Bounds on the magnetization curve of the spin-1 Heisenberg antiferromagnet on a bond-depleted body-centred cubic lattice, J = (1, 1, 1, 1)

Spins 1 sit on an infinite body-centred cubic lattice with 1/6 of its bonds removed. Its 3D cell has three sites (A1, A2, B), and A2(1,1,0) is A2 shifted by (1,1,0) cells. Each cell's ten bonds form four symmetry classes:
class 1, J₁ = 1: A1–A2, A1–A2(1,1,0) (making chains)
class 2, J₂ = 1: A1–B, A2–B(0,0,1) (making three-site paths)
class 3, J₃ = 1: B–B(1,0,0), B–B(0,1,0) (making sheets)
class 4, J₄ = 1: A1–A1(1,0,0), A1–A1(0,1,0), A2–A2(1,0,0), A2–A2(0,1,0) (making sheets)
H = Σ J Sᵢ·Sⱼ − h Σ Sᶻᵢ counts each bond once, with ħ = 1. Bound the ground-state energy per site e at every h ≥ 0, and the field h* at which all spins become polarized.

Decimal bounds and ranges are rounded outwards (lower ends down, upper ends up). Gaps and the trial energy's size come from the rounded bounds.

Let c₁, c₂, c₃, c₄ be the mean of ⟨S·S⟩ over each class, and m that of ⟨Sᶻ⟩, which by site letter is m = (2/3)m(A) + (1/3)m(B). Then e = (2/3)c₁ + (2/3)c₂ + (2/3)c₃ + (4/3)c₄ − hm. A piece with total spin T has Tᶻ ≤ T, so any rising line under its levels, plotted against T, is an operator inequality in Tᶻ. Averaged over the piece's symmetry copies, it holds for these means in any state. S₁, S₂, … are a piece's spins as listed, and a sum of spins shares its letter with its quantum number.

The bond A1–A2 has levels −2, −1, 1 at T = 0, 1, 2, so c₁ ≥ max[−2, 2m(A) − 2, 4m(A) − 3].
The bond A1–B likewise gives c₂ ≥ max[−2, m(A) + m(B) − 2, 2m(A) + 2m(B) − 3].
The bond B–B(1,0,0) likewise gives c₃ ≥ max[−2, 2m(B) − 2, 4m(B) − 3].
The bond A1–A1(1,0,0) likewise gives c₄ ≥ max[−2, 2m(A) − 2, 4m(A) − 3].
(a) On the complete bipartite graph of 2 + 3 sites {A1, A1(1,1,0), A1(1,0,0), A1(0,1,0), A2(1,1,0)}, K = S₁+S₂, L = S₃+S₄+S₅ and T = K+L give K·L = (1/2)T(T+1) − (1/2)L(L+1) − (1/2)K(K+1). Its lowest level for each T is −6, −8, −6, −3, 1, 6 at T = 0, 1, 2, 3, 4, 5, and Tᶻ averages to 5m(A). So
  2c₁ + 4c₄ ≥ max[−8, 10m(A) − 10, 15m(A) − 12, 20m(A) − 15, 25m(A) − 19].
(b) On the square {A1, B(1,0,0), B, A1(1,0,0)} (opposite corners first), K = S₁+S₂, L = S₃+S₄ and T = K+L give K·L = (1/2)T(T+1) − (1/2)L(L+1) − (1/2)K(K+1). Its lowest level for each T is −6, −5, −3, 0, 4 at T = 0, 1, 2, 3, 4, and Tᶻ averages to 2m(A) + 2m(B). So
  2c₂ + c₃ + c₄ ≥ max[−6, 2m(A) + 2m(B) − 6, 4m(A) + 4m(B) − 7, 6m(A) + 6m(B) − 9, 8m(A) + 8m(B) − 12].
(c) On the six-arm star {B, A1, A2(0,0,−1), B(1,0,0), B(−1,0,0), B(0,1,0), B(0,−1,0)}, K = S₂+…+S₇ and T = S₁+K give S₁·K = (1/2)T(T+1) − (1/2)K(K+1) − 1. Its lowest level for each T is −2, −3, −4, −5, −6, −7, −1, 6 at T = 0, 1, 2, 3, 4, 5, 6, 7, and Tᶻ averages to 2m(A) + 5m(B). So
  2c₂ + 4c₃ ≥ max[−7, 12m(A) + 30m(B) − 37, 14m(A) + 35m(B) − 43].
(d) On the seven-arm star {A1, A2, B, A1(1,0,0), A1(−1,0,0), A1(0,1,0), A1(0,−1,0), A2(1,1,0)}, K = S₂+…+S₈ and T = S₁+K give S₁·K = (1/2)T(T+1) − (1/2)K(K+1) − 1. Its lowest level for each T is −2, −3, −4, −5, −6, −7, −8, −1, 7 at T = 0, 1, 2, 3, 4, 5, 6, 7, 8, and Tᶻ averages to 7m(A) + m(B). So
  2c₁ + c₂ + 4c₄ ≥ max[−8, 49m(A) + 7m(B) − 50, 56m(A) + 8m(B) − 57].

Minimizing e under these, with c₁ ≤ 1, c₂ ≤ 1, c₃ ≤ 1, c₄ ≤ 1, |m(A)| ≤ 1 and |m(B)| ≤ 1, gives a broken line:
h | optimal c₁, c₂, c₃, c₄ | optimal m(A), m(B) | e ≥
0 to 220/37 | −7/5, −1, −5/4, −21/20 | 3/10, 3/8 | −23/6 − (13/40)h
220/37 to 25/4 | −64/45, −8/9, −1, −16/15 | 13/45, 1/2 | −98/27 − (97/270)h
25/4 to 8 | −6/5, −3/4, −1, −9/10 | 2/5, 1/2 | −19/6 − (13/30)h
8 to 33/4 | −6/5, −3/4, −3/5, −9/10 | 2/5, 3/5 | −29/10 − (7/15)h
33/4 to 77/8 | −1, −11/16, −1, −5/8 | 1/2, 1/2 | −21/8 − (1/2)h
77/8 to 10 | −3/5, −19/40, −1, −9/20 | 3/5, 1/2 | −119/60 − (17/30)h
10 to 12 | −3/5, −3/20, 3/10, −9/20 | 3/5, 33/40 | −9/10 − (27/40)h
12 to 14 | 0, 1/2, 1, 0 | 3/4, 1 | 1 − (5/6)h
above 14 | 1, 1, 1, 1 | 1, 1 | 10/3 − h
As e is concave in h, and its slope is at least −1, only the corners need proof, each by a positive combination of the inequalities. For example:
  h = 0: e = (1/3)(c₂ + 2c₃) + (1/3)(2c₁ + c₂ + 4c₄) ≥ −7/6 − 8/3 = −23/6
  h = 33/4: e = (1/6)(c₁ − 2m(A)) + (1/3)(c₃ − 4m(B)) + (1/4)(2c₁ + 4c₄ − 15m(A)) + (7/24)(2c₂ + c₃ + c₄ − 4m(A) − 4m(B)) + (1/24)(2c₂ + c₃ + c₄ − 6m(A) − 6m(B)) ≥ −1/3 − 1 − 3 − 49/24 − 3/8 = −27/4
  h = 14: e = (2/3)(−m(B)) + (2/3)(c₁ − 4m(A)) + (2/3)(c₂ − 2m(A) − 2m(B)) + (2/3)(c₃ − 4m(B)) + (4/3)(c₄ − 4m(A)) ≥ −2/3 − 2 − 2 − 2 − 4 = −32/3

Trial states give upper bounds. In the cone state the spins have azimuth 0° at A1, 180° at A2, 180° at B, advancing by 180°, 180° and 180° per cell along the axes, and one polar angle θ. So e ≤ −(10/3) sin²θ + (10/3) cos²θ − h cos θ, which is least at cos θ = (3/40)h, up to 1.
State 1 has all spins up: c₁ = 1, c₂ = 1, c₃ = 1, c₄ = 1 and m = 1, so e ≤ 10/3 − h.

The pieces are added one at a time below. Gaps are relative to 3.333, the size of the trial energy at h = 0. The last column is what the inequalities allow once e is at most the trial energy, before that is rounded.
h | e ≥ from bonds | with (a) | with (b) | with (c) | with (d) | e ≤ | gap | m over its saturated value
0 | −6.667 | −5.334 | −5.000 | −4.500 | −3.834 | −3.333 (cone) | 15% | ≤ 0.41
2 | −6.667 | −5.467 | −5.067 | −4.756 | −4.484 | −3.483 (cone) | 30% | ≤ 0.52
4 | −6.667 | −5.734 | −5.334 | −5.267 | −5.134 | −3.933 (cone) | 36% | 0.02 to 0.62
6 | −6.667 | −6.000 | −5.800 | −5.800 | −5.786 | −4.683 (cone) | 33% | 0.14 to 0.72
8 | −7.334 | −6.867 | −6.634 | −6.634 | −6.634 | −5.733 (cone) | 27% | 0.23 to 0.82
10 | −8.334 | −7.867 | −7.650 | −7.650 | −7.650 | −7.083 (cone) | 17% | 0.32 to 0.90
12 | −9.334 | −9.000 | −9.000 | −9.000 | −9.000 | −8.733 (cone) | 8.0% | 0.54 to 0.97

Above h = 14 the lower bound equals the polarized state's energy, so h* ≤ 14. The cone is lower than that state up to h = 40/3. Small tilts εu, with u = 2, −2, −1 on A1, A2, B and reversed with each step along the first, second or third axis, do better. As Σ(uᵢ − uⱼ)² is 32, 18, 8 and 64 by class, they change a cell's energy by ε²/2 times hΣSᵢuᵢ² − ΣJSᵢSⱼ(uᵢ − uⱼ)² = 9h − 122, which is negative for h < 122/9. So 13.555 ≤ h* ≤ 14.000.